Raising a lower bound with T1 and T2 operators, a few at a time: the out-of-plane π electrons of the molecule NC=C=C=O

The molecule C₃H₃NO (SMILES NC=C=C=O, with its heavy atoms numbered from the left). Bond lengths in Å: C2–C3 1.33; C3–C4 1.26; C4–O 1.18. We keep 6 electrons in 5 atom-centred combinations of RHF/6-31G* orbitals, and freeze the other 30. They are 1 = p(N), 2 = p(C2), 3 = p(C3), 4 = p(C4), 5 = p(O).

Let a_p and b_p remove an up and a down electron from orbital p, and E_pq = a_p†a_q + b_p†b_q. Then H = Σ h_pq E_pq + ½ Σ (pq|rs) (E_pq E_rs − δ_qr E_ps) is defined by these rounded integrals, with h_pq = h_qp and (pq|rs) = (qp|rs) = (rs|pq). Any others are set to zero. That can drop small repulsion integrals. With that and the rounding, this H is only a model of the active space. Energies are in millihartree.
h11 = −1783, h22 = −1628, h33 = −1622, h44 = −1659, h55 = −1795, h12 = −127, h13 = 6, h14 = −8, h15 = 5, h23 = −141, h24 = 24, h25 = −9, h34 = −155, h35 = 27, h45 = −173
(11|11) = 681, (11|22) = 338, (11|33) = 212, (11|44) = 154, (11|55) = 118, (22|22) = 640, (22|33) = 340, (22|44) = 197, (22|55) = 140, (33|33) = 630, (33|44) = 350, (33|55) = 211, (44|44) = 666, (44|55) = 391, (55|55) = 819
(12|12) = 5, (23|23) = 6, (34|34) = 6, (45|45) = 7
(11|12) = −5, (11|13) = 9, (11|14) = 3, (11|15) = −3, (11|23) = −7, (11|45) = −2, (22|12) = −8, (22|23) = −11, (22|24) = 2, (22|25) = 2, (22|34) = −5, (22|35) = 2, (22|45) = −3, (33|12) = −7, (33|13) = 6, (33|23) = −8, (33|25) = −2, (33|34) = −6, (33|35) = 9, (33|45) = −9, (44|12) = −2, (44|13) = 2, (44|23) = −5, (44|24) = 2, (44|34) = −10, (44|35) = −2, (44|45) = −4, (55|14) = 2, (55|15) = −4, (55|25) = 3, (55|34) = −13, (55|35) = 10, (55|45) = −10

E₀ is the lowest energy of this finite-basis H for 6 electrons with total spin 0. ⟨H⟩ is linear in the moments γ_pq = ⟨E_pq⟩ and Γ(pq|rs) = ⟨E_pq E_rs⟩ − δ_qr γ_ps, the spin-free one- and two-electron reduced density matrices (RDMs). As H is real, we can take the state to be real, with γ_pq = γ_qp and Γ(pq|rs) = Γ(rs|pq) = Γ(qp|sr). Minimizing ⟨H⟩ over all values of the moments that meet a chosen set of necessary conditions is a semidefinite program, and gives a lower bound (the variational 2-RDM method, or bootstrap).

Our operators are the excitations E_pq, the triplet excitations M_pq = √6 b_p†a_q, the singlet pairs S_pq = b_q a_p + b_p a_q, the triplet pairs T_pq = √6 a_q a_p, the hole pairs S† and T†, and c_p = √2 a_p and c†. The square roots only clear fractions. Averaging a state over all directions of its spin leaves γ and Γ unchanged, so we always do so, for trial states too. Then γ and Γ determine the averages of our operators' products, through ⟨a_p†a_q⟩ = γ_pq/2, ⟨a_p†b_r†b_s a_q⟩ = [2Γ(pq|rs) + Γ(ps|rq)]/6 and ⟨a_p†a_r†a_s a_q⟩ = [Γ(pq|rs) − Γ(ps|rq)]/6, and the same with a and b exchanged.

The N-representability conditions that we impose are:
- Sum rules, two for the number of electrons and one for the total spin: Σ γ_pp = 6, Σ_r Γ(pq|rr) = 5γ_pq and Σ_r Γ(pr|rq) = −γ_pq.
- The square O†O has ⟨O†O⟩ ≥ 0 for every real combination O of the operators in a chosen basis, so that their moment matrix ⟨A†B⟩ is positive semidefinite. It has a block for each type of operator, and the constant 1 counts as type E. Complete blocks give the P (S, T), Q (S†, T†) and G (E, M) conditions.

For a cubic operator O, the three-body terms cancel in the anticommutator {O†, O} = O†O + OO†, which we take as its square. So ⟨{O†, O}⟩ ≥ 0 is one more condition on the same moments (Erdahl). Cubic operators in the basis get blocks of their own, with entries ⟨{A†, B}⟩. The blocks Ec and Ma hold the products E_pq c_r (spin 1/2) and M_pq a_r (spin 3/2), and if complete they give the T2 condition. Sc and Ta hold S_pq c_r (spin 1/2) and T_pq a_r (spin 3/2), and give T1. Not all are independent, as S_pq c_r + S_qr c_p + S_rp c_q = 0.

This H is small enough to diagonalize, so we do that first. To make a trial state, we take the main kets of the exact lowest state, and optimize and round their amplitudes. This trial state, which we don't normalize, gives an upper bound. In its kets, pq creates the singlet pair a_p†b_q† + a_q†b_p†, and pp creates a_p†b_p†.
ψ = 500|11 33 55⟩ + 434|11 23 55⟩ + 348|11 33 45⟩ + 319|11 23 45⟩ + 275|11 34 55⟩ + 250|12 33 55⟩ + 237|11 24 55⟩ − 191|11 25 44⟩ − 187|13 22 55⟩ + 174|11 22 55⟩ − 174|11 35 44⟩ + 167|12 33 45⟩ + 165|11 22 45⟩ + 150|12 34 55⟩ + 131|11 23 44⟩ − 131|14 22 55⟩ − 129|13 22 45⟩ + 121|11 33 44⟩ + 102|15 22 44⟩ − 87|12 35 44⟩ + 86|11 44 55⟩ − 70|11 25 33⟩ + 67|11 22 44⟩ + 65|12 44 55⟩ − 64|11 25 34⟩ + 63|22 33 55⟩ + 56|12 33 44⟩ − 53|13 22 44⟩ + 47|22 34 55⟩ + 40|22 33 45⟩ − 38|14 23 55⟩ − 34|14 33 55⟩ + 33|11 22 35⟩ + 32|15 22 34⟩ + 28|15 22 33⟩ + 27|15 23 44⟩ − 27|22 35 44⟩ + 20|22 44 55⟩ + 19|15 33 44⟩ − 18|11 24 33⟩ + 13|22 33 44⟩ + 12|13 44 55⟩ + 9|11 22 34⟩ + 7|14 22 33⟩ + 7|14 25 33⟩ − 7|24 33 55⟩
Its energy is U ≈ −7017.690, and its correlation energy, counted from the determinant of its most occupied natural orbitals, is 39. The orbitals hold 1.74, 0.84, 1.16, 0.77 and 1.48 electrons, each rounded separately. By the gap we mean U minus the lower bound, and by a gain or loss a rise or fall of the lower bound. We also use E₀ to judge our progress and decide when to stop.

We start with every linear and quadratic operator in the basis. The bound is then −7020.77.

At each step we look for single operators or small groups that would rule out the current minimizer, and shortlist them, mainly by cheap estimates that use ψ. We try each candidate by solving again, and keep the one that raises the bound most per operator. Those that we show or work through are picked afterwards: the winner, and a sample that favours large gains and violations. Choices are made before rounding, and ties or very near ties are broken arbitrarily. Gains, losses and computed bounds follow from the rounded gaps, so a very small gain or loss shows as zero. Moments, matrix entries, weights and other diagnostics are each rounded from unrounded values, so they can disagree in the last digits, or show as zero when small. Numbers are computed in floating point unless they are called proved. Proved bounds are rounded outwards, and the windows between them come from the printed numbers, as do percentages. By the minimizer we mean the optimal moments, taken near their analytic centre if they aren't unique.

The dual solution is a certificate: it writes ⟨H⟩ as the bound plus nonnegative terms, such as weighted squares. A term's slack is its value in ψ, so the slacks add up to the gap and show where the bound, or ψ, falls short. In a tight certificate, an operator's square can therefore have a large weight only if the operator nearly annihilates ψ. A certificate's split into squares isn't unique, so squares that we quote in different places can come from different splits.

Step 1. The gap is 3.08. We try 4 candidates.
Slack in each block or other part of the certificate, leaving out any that rounds to zero: E 0.75, M 0.74, S 0.84, S† 0.55, T† 0.20.
Terms with most slack, taking at most one from each block: the square of E44 + 0.65 E55 − 0.62 E43 − 0.73 + … with weight 60 has 0.5; the square of S44 − 0.98 S45 + 0.7 S22 − 0.68 S33 + … with weight 18 has 0.5; the square of M43 + 0.81 M52 − 0.8 M32 − 0.7 M12 + … with weight 8.7 has 0.37.
Gains from some candidates: S22c3, S23c4, S33c5, S44c5 and S55c3 → 0.08; S23c4, S33c5, S44c5 and S55c3 → 0.02; S33c2, S33c5, S44c2, S44c5 and S45c3 → 0.01; S33c5, S44c2, S44c5 and S45c3 → 0.00.
A larger group can help where its members can't. So when progress is slow, we may also add many of a block's operators at once, and repeatedly drop those that the certificate needs least. Of the groups along the way that are small enough for one step (never over 14) and keep over 15% of the gain that the pruning starts with, we take the one that gains most per operator. Blocks that are hardly violated or lack fewer than four operators are left out. A dash means that the operators added gain too little to be worth pruning, or that pruning left no such group. In block Ec the pruning starts from only 64 of the missing operators.
block | lowest eigenvalue if complete | missing operators | gain from all | group left by pruning | its gain | per operator
Ec | −0.030 | 125 | 3.03 | – | – | –
Ma | −0.030 | 50 | 2.84 | M13a4, M13a5, M14a5, M23a4, M23a5, M24a5, M32a4, M32a5, M34a5, M41a5, M43a5 | 0.92 | 0.084
Sc | −0.036 | 50 | 2.83 | S11c2, S22c1, S23c1, S33c5, S35c2, S44c5, S55c4 | 0.81 | 0.12
We keep S11c2, S22c1, S23c1, S33c5, S35c2, S44c5 and S55c4.

In tables, O combines the new operators, and perhaps some already in the basis, so that its square has a negative average at the minimizer.

Steps 2 to 6, showing only what we keep:
step | gap | add | O | ⟨{O†, O}⟩ | in ψ | gain
2 | 2.270 | S15c3 | (no short one found with round coefficients and a sizeable violation) | – | – | 0.200
3 | 2.070 | S24c3, S24c5, S33c4, S45c3 | (no short one found with round coefficients and a sizeable violation) | – | – | 0.504
4 | 1.566 | S45c1 | S55c4 − 0.67 S45c3 − 0.4 S33c4 + 0.3 S24c5 + 0.26 S24c3 + 0.18 S45c1 | −0.0033 | 0.020 | 0.144
5 | 1.422 | S14c3 | (no short one found with round coefficients and a sizeable violation) | – | – | 0.126
6 | 1.296 | S33c2 | S22c1 − 0.69 S23c1 + 0.47 S33c2 + 0.24 S11c2 + 0.17 S55c4 − 0.14 S45c3 | −0.00084 | 0.0086 | 0.084

If a square averages to −v at the minimizer, forcing it up to zero should raise the bound by about kv²/2, where k is its stiffness. A new operator often gains more than that, since it allows other squares too. One extra solve gives the stiffness of every square: 1/k = gᵀ(∇²Φ)⁻¹g, where g is the gradient of that average with respect to the independent moments, and Φ = −μ Σ log det is the interior-point solver's barrier, summed over the blocks and scalar inequalities, at the central path's point with μ = gap/200.

Step 7. The gap is 1.212. We try 40 candidates, and show 10.
Terms with most slack: the square of S44c5 − 0.39 S33c5 + 0.34 S55c4 − 0.3 S24c3 + … with weight 48 has 0.15; the square of E33 − 0.51 E13 + 0.51 E44 − 1.79 + … with weight 66 has 0.12; the square of S55† − 0.71 S22† + 0.5 S13† − 0.45 S23† + … with weight 32 has 0.12.
add | lowest eigenvector of the enlarged matrix | eigenvalue −v | eigenvector's square in ψ | k | kv²/2 | gain
S11c3 | 0.8 S22c1 − 0.4 S23c1 + 0.3 S11c2 − 0.08 S11c3 + … | −0.0019 | 0.0017 | 42000 | 0.076 | 0.072
S12c3 | 0.7 S22c1 − 0.5 S23c1 + 0.3 S11c2 − 0.2 S12c3 + … | −0.00079 | 0.0017 | 53000 | 0.017 | 0.027
S14c5 | 0.6 S44c5 + 0.4 S45c3 + 0.4 S33c4 + 0.08 S14c5 + … | −0.00024 | 0.0031 | 120000 | 0.003 | 0.009
S22c4, S24c1, S44c2 | 0.5 S33c2 − 0.4 S33c4 − 0.3 S44c2 + 0.3 S24c3 + … | −0.0060 | 0.0047 | 3200 | 0.058 | 0.122
S24c1 | 0.7 S22c1 − 0.5 S23c1 + 0.2 S11c2 + 0.1 S24c1 + … | −0.0025 | 0.0026 | 17000 | 0.053 | 0.067
S25c1 | 0.7 S22c1 − 0.4 S23c1 − 0.3 S44c5 + 0.06 S25c1 + … | −0.0010 | 0.0030 | 39000 | 0.020 | 0.027
S34c1 | 0.8 S44c5 + 0.3 S33c4 − 0.2 S33c5 − 0.1 S34c1 + … | −0.0012 | 0.0032 | 39000 | 0.028 | 0.051
S35c4 | 0.6 S35c4 + 0.4 S44c5 + 0.4 S33c4 + 0.3 S45c3 + … | −0.0028 | 0.0026 | 11000 | 0.043 | 0.049
S44c2 | 0.5 S24c3 + 0.4 S33c2 + 0.4 S55c4 − 0.3 S44c2 + … | −0.0037 | 0.0049 | 3800 | 0.026 | 0.033
S44c3, S55c3 | 0.5 S55c3 − 0.5 S55c4 − 0.4 S44c3 − 0.4 S33c5 + … | −0.0072 | 0.0024 | 3500 | 0.091 | 0.152
We keep S44c3 and S55c3. To see why S55c4 and S55c3 go together, note that S55c4|11 34 55⟩ = S55c3|11 33 55⟩. These kets have amplitudes 275 and 500 in ψ, so they cancel in S55c4 − 0.55 S55c3. Its square averages to 0.078 in ψ, against 0.71 for S55c4 alone. The new certificate has S55c3 in the square of S55c4 − 0.99 S55c3 + 0.89 S44c3 − 0.82 S22c1 + …, with weight 9.3.

Step 8. The gap is 1.060. We try 38 candidates, and show 10.
add | eigenvector | −v | in ψ | k | kv²/2 | gain
S11c3 | 0.8 S22c1 − 0.4 S23c1 + 0.3 S11c2 − 0.08 S11c3 + … | −0.0021 | 0.0016 | 33000 | 0.073 | 0.082
S12c4 | 0.8 S22c1 − 0.5 S23c1 + 0.2 S11c2 − 0.07 S12c4 + … | −0.0019 | 0.0023 | 32000 | 0.058 | 0.056
S13c4 | 0.6 S44c5 + 0.4 S45c3 + 0.3 S33c4 + 0.1 S13c4 + … | −0.00085 | 0.0030 | 52000 | 0.019 | 0.027
S14c2 | 0.7 S22c1 − 0.4 S23c1 + 0.2 S11c2 + 0.07 S14c2 + … | −0.00056 | 0.0023 | 75000 | 0.012 | 0.022
S14c5 | 0.5 S44c5 + 0.5 S45c3 + 0.4 S33c4 + 0.08 S14c5 + … | −0.00026 | 0.0024 | 92000 | 0.003 | 0.009
S22c3 | 0.4 S22c1 + 0.3 S24c5 − 0.3 S23c1 − 0.3 S22c3 + … | −0.0027 | 0.0037 | 12000 | 0.044 | 0.064
S22c3, S55c2 | 0.5 S24c3 − 0.4 S24c5 + 0.4 S55c4 + 0.3 S22c3 + … | −0.0042 | 0.0033 | 8900 | 0.078 | 0.147
S24c1 | 0.7 S22c1 − 0.5 S23c1 + 0.2 S33c2 + 0.2 S24c1 + … | −0.0031 | 0.0024 | 18000 | 0.086 | 0.088
S34c5 | 0.5 S44c5 − 0.5 S34c5 + 0.4 S33c4 + 0.3 S33c2 + … | −0.0015 | 0.0020 | 8800 | 0.010 | 0.017
S44c2 | 0.5 S55c4 + 0.5 S33c2 + 0.4 S24c3 − 0.3 S44c2 + … | −0.0020 | 0.0030 | 9600 | 0.019 | 0.031
We keep S24c1, which takes three electrons from p(N), p(C2) and p(C4).

Step 9. The gap is 0.972. We try 37 candidates.
As a check, we then solve for each operator not yet in block Sc, with these gains: S11c3 → 0.034; S11c4 → 0.014; S11c5 → 0.029; S12c3 → 0.013; S12c4 → 0.014; S12c5 → 0.022; S13c2 → 0.013; S13c4 → 0.020; S13c5 → 0.031; S14c2 → 0.014; S14c5 → 0.011; S15c2 → 0.027; S15c4 → 0.011; S22c3 → 0.030; S22c4 → 0.022; S22c5 → 0.065; S23c4 → 0.028; S23c5 → 0.038; S25c1 → 0.053; S25c3 → 0.038; S25c4 → 0.039; S33c1 → 0.038; S34c1 → 0.020; S34c2 → 0.028; S34c5 → 0.037; S35c1 → 0.031; S35c4 → 0.037; S44c1 → 0.008; S44c2 → 0.026; S45c2 → 0.039; S55c1 → 0.040; S55c2 → 0.048.
The best of these is also the best of our candidates. We keep S22c5, which takes three electrons from p(C2) and p(O).

Step 10. The gap is 0.907. We try 36 candidates, and show 7.
add | eigenvector | −v | in ψ | k | kv²/2 | gain
S11c5 | 0.5 S33c4 + 0.5 S45c3 − 0.4 S24c5 − 0.024 S11c5 + … | −0.0012 | 0.0036 | 36000 | 0.026 | 0.019
S25c1 | 0.5 S24c5 + 0.4 S55c3 − 0.3 S33c2 − 0.1 S25c1 + … | −0.0011 | 0.0020 | 41000 | 0.025 | 0.030
S25c4 | 0.6 S44c5 + 0.5 S55c4 + 0.3 S25c4 − 0.2 S33c2 + … | −0.0021 | 0.0022 | 6100 | 0.013 | 0.027
S33c1 | 0.7 S22c1 − 0.3 S23c1 + 0.3 S11c2 − 0.2 S33c1 + … | −0.0019 | 0.0016 | 14000 | 0.025 | 0.048
S34c1 | 0.6 S44c5 + 0.4 S45c3 − 0.3 S55c3 − 0.08 S34c1 + … | −0.00049 | 0.0024 | 77000 | 0.009 | 0.014
S45c2 | 0.6 S44c5 + 0.5 S55c4 − 0.3 S45c2 − 0.3 S24c5 + … | −0.0019 | 0.0020 | 8800 | 0.016 | 0.027
S55c1 | 0.6 S44c5 + 0.4 S45c3 + 0.4 S33c4 + 0.08 S55c1 + … | −0.0010 | 0.0028 | 49000 | 0.025 | 0.031
We keep S33c1, which takes three electrons from p(N) and p(C3).

Step 11. The gap is 0.859. We try 35 candidates, and show 6.
add | eigenvector | −v | in ψ | k | kv²/2 | gain
S12c4 | 0.4 S33c5 − 0.4 S55c3 − 0.4 S44c5 + 0.1 S12c4 + … | −0.00085 | 0.0015 | 46000 | 0.017 | 0.028
S14c2 | 0.4 S33c5 − 0.4 S55c3 − 0.4 S44c5 − 0.1 S14c2 + … | −0.00088 | 0.0016 | 41000 | 0.016 | 0.028
S22c3 | 0.5 S22c1 − 0.3 S23c1 − 0.3 S24c3 − 0.3 S22c3 + … | −0.0017 | 0.0029 | 22000 | 0.032 | 0.059
S22c3, S55c2 | 0.5 S24c3 − 0.4 S24c5 + 0.4 S55c4 + 0.3 S22c3 + … | −0.0030 | 0.0030 | 11000 | 0.050 | 0.103
S25c3 | 0.6 S44c5 + 0.6 S55c4 + 0.2 S22c1 + 0.2 S25c3 + … | −0.0012 | 0.0022 | 24000 | 0.017 | 0.030
S44c2 | 0.5 S33c2 + 0.4 S24c3 − 0.3 S44c2 − 0.3 S14c3 + … | −0.0022 | 0.0022 | 7500 | 0.018 | 0.030
We keep S22c3, which takes three electrons from p(C2) and p(C3).

Step 12. The gap is 0.800. We try 34 candidates, and show 10.
Slack by part: E 0.12, M 0.14, S 0.04, S† 0.13, T† 0.07, Sc 0.30.
Terms with most slack: the square of S22c1 − 0.83 S55c4 − 0.72 S23c1 − 0.56 S24c3 + … with weight 23 has 0.19; the square of S22† − 0.82 S55† − 0.73 S45† − 0.66 S44† + … with weight 26 has 0.08.
add | eigenvector | −v | in ψ | k | kv²/2 | gain
S12c4 | 0.4 S33c5 − 0.4 S55c3 + 0.4 S24c3 + 0.1 S12c4 + … | −0.00080 | 0.0018 | 59000 | 0.019 | 0.029
S12c5 | 0.5 S33c2 + 0.4 S33c4 + 0.3 S44c5 − 0.1 S12c5 + … | −0.00086 | 0.0029 | 19000 | 0.007 | 0.015
S15c4 | 0.7 S44c5 − 0.5 S22c1 + 0.2 S23c1 − 0.1 S15c4 + … | −0.00020 | 0.0010 | 140000 | 0.003 | 0.008
S22c4 | 0.4 S33c4 + 0.4 S44c5 − 0.4 S55c4 − 0.2 S22c4 + … | −0.00081 | 0.0021 | 30000 | 0.010 | 0.022
S25c1 | 0.4 S44c5 + 0.4 S24c5 − 0.4 S24c3 − 0.2 S25c1 + … | −0.0011 | 0.0019 | 26000 | 0.016 | 0.025
S25c3, S44c2 | 0.5 S24c3 − 0.4 S24c5 + 0.4 S33c2 − 0.4 S44c2 + … | −0.0032 | 0.0018 | 6600 | 0.034 | 0.083
S25c4 | 0.6 S55c4 + 0.5 S44c5 + 0.4 S25c4 − 0.3 S33c2 + … | −0.0026 | 0.0028 | 4900 | 0.017 | 0.026
S45c2 | 0.5 S55c4 + 0.5 S44c5 − 0.3 S45c2 − 0.3 S33c2 + … | −0.0023 | 0.0024 | 7000 | 0.019 | 0.026
S45c2, S55c2 | 0.6 S24c3 + 0.4 S45c2 + 0.3 S33c2 − 0.3 S44c5 + … | −0.0037 | 0.0013 | 11000 | 0.075 | 0.085
S55c2 | 0.5 S55c4 + 0.4 S24c3 − 0.4 S24c5 − 0.2 S55c2 + … | −0.0020 | 0.0031 | 13000 | 0.026 | 0.044
We keep S55c2, which takes three electrons from p(C2) and p(O).

Step 13. The gap is 0.756. We try 33 candidates, and show 9.
add | eigenvector | −v | in ψ | k | kv²/2 | gain
S11c3 | 0.5 S22c3 + 0.4 S44c5 + 0.3 S33c1 − 0.2 S11c3 + … | −0.00066 | 0.0024 | 21000 | 0.005 | 0.014
S12c3, S12c5, S23c4 | 0.7 S22c3 − 0.4 S12c3 − 0.3 S33c2 − 0.3 S23c4 + … | −0.0042 | 0.0027 | 4100 | 0.036 | 0.070
S12c5 | 0.5 S33c2 + 0.4 S33c4 − 0.3 S23c1 − 0.1 S12c5 + … | −0.0011 | 0.0026 | 16000 | 0.010 | 0.016
S13c4, S44c1 | 0.4 S44c5 − 0.4 S22c1 + 0.3 S22c3 + 0.3 S24c3 + … | −0.0024 | 0.0020 | 9400 | 0.027 | 0.054
S14c5 | 0.6 S55c4 + 0.4 S44c5 − 0.4 S22c1 + 0.1 S14c5 + … | −0.00029 | 0.0015 | 67000 | 0.003 | 0.009
S25c4 | 0.5 S24c3 − 0.4 S25c4 + 0.4 S33c2 − 0.3 S44c5 + … | −0.0027 | 0.0015 | 9200 | 0.034 | 0.041
S34c1 | 0.6 S55c4 + 0.5 S44c5 + 0.3 S33c2 − 0.2 S34c1 + … | −0.0012 | 0.0017 | 41000 | 0.030 | 0.036
S35c1 | 0.7 S55c4 + 0.6 S44c5 − 0.2 S55c2 − 0.1 S35c1 + … | −0.00055 | 0.0020 | 24000 | 0.004 | 0.007
S45c2 | 0.6 S24c3 + 0.4 S45c2 + 0.4 S33c2 − 0.3 S44c5 + … | −0.0027 | 0.0014 | 9800 | 0.036 | 0.041
We keep S25c4, which takes three electrons from p(C2), p(C4) and p(O).

Step 14. The gap is 0.715. We try 31 candidates, and show 8.
add | eigenvector | −v | in ψ | k | kv²/2 | gain
S11c5, S12c5, S35c4, S55c1 | 0.5 S35c4 + 0.4 S33c5 − 0.4 S44c5 − 0.3 S24c3 + … | −0.0038 | 0.00090 | 6200 | 0.045 | 0.145
S11c5, S12c5, S55c1 | 0.4 S44c5 + 0.4 S24c3 + 0.4 S33c2 − 0.3 S33c5 + … | −0.0029 | 0.0011 | 10000 | 0.042 | 0.086
S23c4 | 0.4 S24c3 + 0.4 S44c3 − 0.3 S22c3 + 0.3 S23c4 + … | −0.0016 | 0.0020 | 7700 | 0.010 | 0.016
S25c3 | 0.6 S44c5 + 0.4 S33c2 − 0.4 S23c1 + 0.2 S25c3 + … | −0.00089 | 0.0013 | 36000 | 0.014 | 0.023
S34c2 | 0.4 S34c2 − 0.4 S44c3 + 0.4 S24c5 + 0.3 S22c3 + … | −0.0020 | 0.0023 | 5100 | 0.010 | 0.016
S34c5 | 0.5 S34c5 − 0.4 S33c2 − 0.4 S24c3 + 0.3 S25c4 + … | −0.0012 | 0.0010 | 26000 | 0.019 | 0.030
S35c4 | 0.6 S35c4 + 0.4 S24c3 + 0.4 S33c2 − 0.3 S25c4 + … | −0.0013 | 0.00086 | 18000 | 0.015 | 0.030
S44c2 | 0.6 S33c2 + 0.4 S22c1 − 0.4 S23c1 − 0.3 S44c2 + … | −0.0010 | 0.0013 | 14000 | 0.007 | 0.016
We keep S11c5, S12c5, S35c4 and S55c1.

Step 15. The gap is 0.570. We try 24 candidates, and show 9.
add | eigenvector | −v | in ψ | k | kv²/2 | gain
S11c3 | 0.7 S22c3 + 0.3 S33c1 + 0.3 S24c3 − 0.2 S11c3 + … | −0.0020 | 0.0010 | 15000 | 0.030 | 0.043
S11c4 | 0.5 S44c5 + 0.5 S55c4 − 0.4 S22c1 − 0.04 S11c4 + … | −0.00016 | 0.0010 | 340000 | 0.004 | 0.008
S12c3 | 0.5 S12c3 + 0.5 S33c2 − 0.4 S22c3 + 0.3 S22c1 + … | −0.0011 | 0.0017 | 7800 | 0.005 | 0.014
S14c2 | 0.5 S55c3 − 0.4 S33c5 − 0.4 S44c3 + 0.2 S14c2 + … | −0.00040 | 0.0012 | 22000 | 0.002 | 0.005
S23c5 | 0.5 S22c1 − 0.4 S24c3 + 0.3 S44c5 − 0.2 S23c5 + … | −0.00056 | 0.0011 | 26000 | 0.004 | 0.007
S34c1 | 0.5 S55c4 − 0.5 S35c4 − 0.3 S55c3 − 0.2 S34c1 + … | −0.0011 | 0.0013 | 19000 | 0.011 | 0.014
S34c1, S34c2, S44c1 | 0.5 S22c3 + 0.4 S34c2 − 0.3 S44c3 − 0.3 S34c1 + … | −0.0034 | 0.0011 | 5200 | 0.030 | 0.069
S34c2 | 0.4 S22c3 + 0.4 S34c2 + 0.3 S24c5 − 0.3 S24c3 + … | −0.0021 | 0.0014 | 7300 | 0.016 | 0.026
S35c1 | 0.5 S55c4 − 0.4 S45c3 − 0.3 S33c4 − 0.3 S35c1 + … | −0.0013 | 0.0019 | 22000 | 0.019 | 0.023
We keep S11c3, which takes three electrons from p(N) and p(C3).

Steps 16 and 17, showing only what we keep:
step | gap | add | O | ⟨{O†, O}⟩ | in ψ | gain
16 | 0.527 | S23c4 | (no short one found with round coefficients and a sizeable violation) | – | – | 0.040
17 | 0.487 | S11c4, S12c4, S15c4, S22c4, S44c2 | (no short one found with round coefficients and a sizeable violation) | – | – | 0.131

With 34 operators added, the bound is −7018.046 and the gap is 0.356. We stop here to keep the program small.

To judge what completing one block would gain, we can add up kv²/2 over the negative eigenvectors that it would have at the last minimizer:
block | lowest eigenvalue | Σ kv²/2 | gain
Ec | −0.0036 | 1.0 | 0.310
Ma | −0.0041 | 0.41 | 0.231
Sc | −0.0046 | 0.10 | 0.103
Ta | 0 | 0 | 0.000
Completing every cubic block would leave a gap of 0.046.

Call an orbital full if it holds over 1.5 electrons in ψ, empty if under 0.5, and otherwise half-full. This is what the bound loses when a whole class of operators is taken out of the basis, leaving aside the constant and any linear operators:
block | takes electrons from | puts them into | operators | loss
Sc | full, full, half-full | – | 4 | 0.320
Sc | full, half-full, half-full | – | 11 | 0.763
Sc | half-full, half-full, half-full | – | 19 | 2.350

The sum-of-squares certificate for the conditions that we chose, rounded to rational numbers and verified in exact arithmetic, proves E₀ ≥ −7018.046. These are some of its main squares:
weight | operator | slack
54 | S44c5 + 0.45 S22c1 − 0.35 S23c1 + 0.32 S55c4 + … | 0.042
27 | S35c4 − 0.32 S22c1 + 0.28 S22c3 + 0.26 S45c3 + … | 0.015
19 | S33c2 − 0.74 S24c5 + 0.54 S24c3 − 0.38 S12c4 + … | 0.022
17 | S22c3 − 0.49 S25c4 + 0.39 S33c1 + 0.36 S24c3 + … | 0.020
9.2 | S24c3 + 0.75 S44c3 − 0.75 S55c3 − 0.63 S22c1 + … | 0.016
3.4 | S22c1 + 0.68 S44c3 − 0.66 S55c3 − 0.56 S23c1 + … | 0.005
Note that S35c4|11 33 45⟩ = −0.5 S45c3|11 33 45⟩. So this ket of ψ is annihilated by S35c4 + 0.5 S45c3. Its square averages to 0.35 in ψ, against 0.55 for S35c4 alone.
Note that S22c3|13 22 45⟩ = S33c1|11 33 45⟩. These kets have amplitudes −129 and 348 in ψ, so they cancel in S22c3 + 0.37 S33c1. Its square averages to 0.34 in ψ, against 0.65 for S22c3 alone.
Note that S22c1|11 22 45⟩ = S23c1|11 23 45⟩. These kets have amplitudes 165 and 319 in ψ, so they cancel in S22c1 − 0.52 S23c1. Its square averages to 0.22 in ψ, against 0.63 for S22c1 alone.

With the trial state, we have proved −7018.046 ≤ E₀ ≤ −7017.689, a window of 0.357, or 0.92% of ψ's correlation energy. Our earlier diagonalization gave E₀ ≈ −7017.732, so the lower bound is off by 0.314 and the upper by 0.043.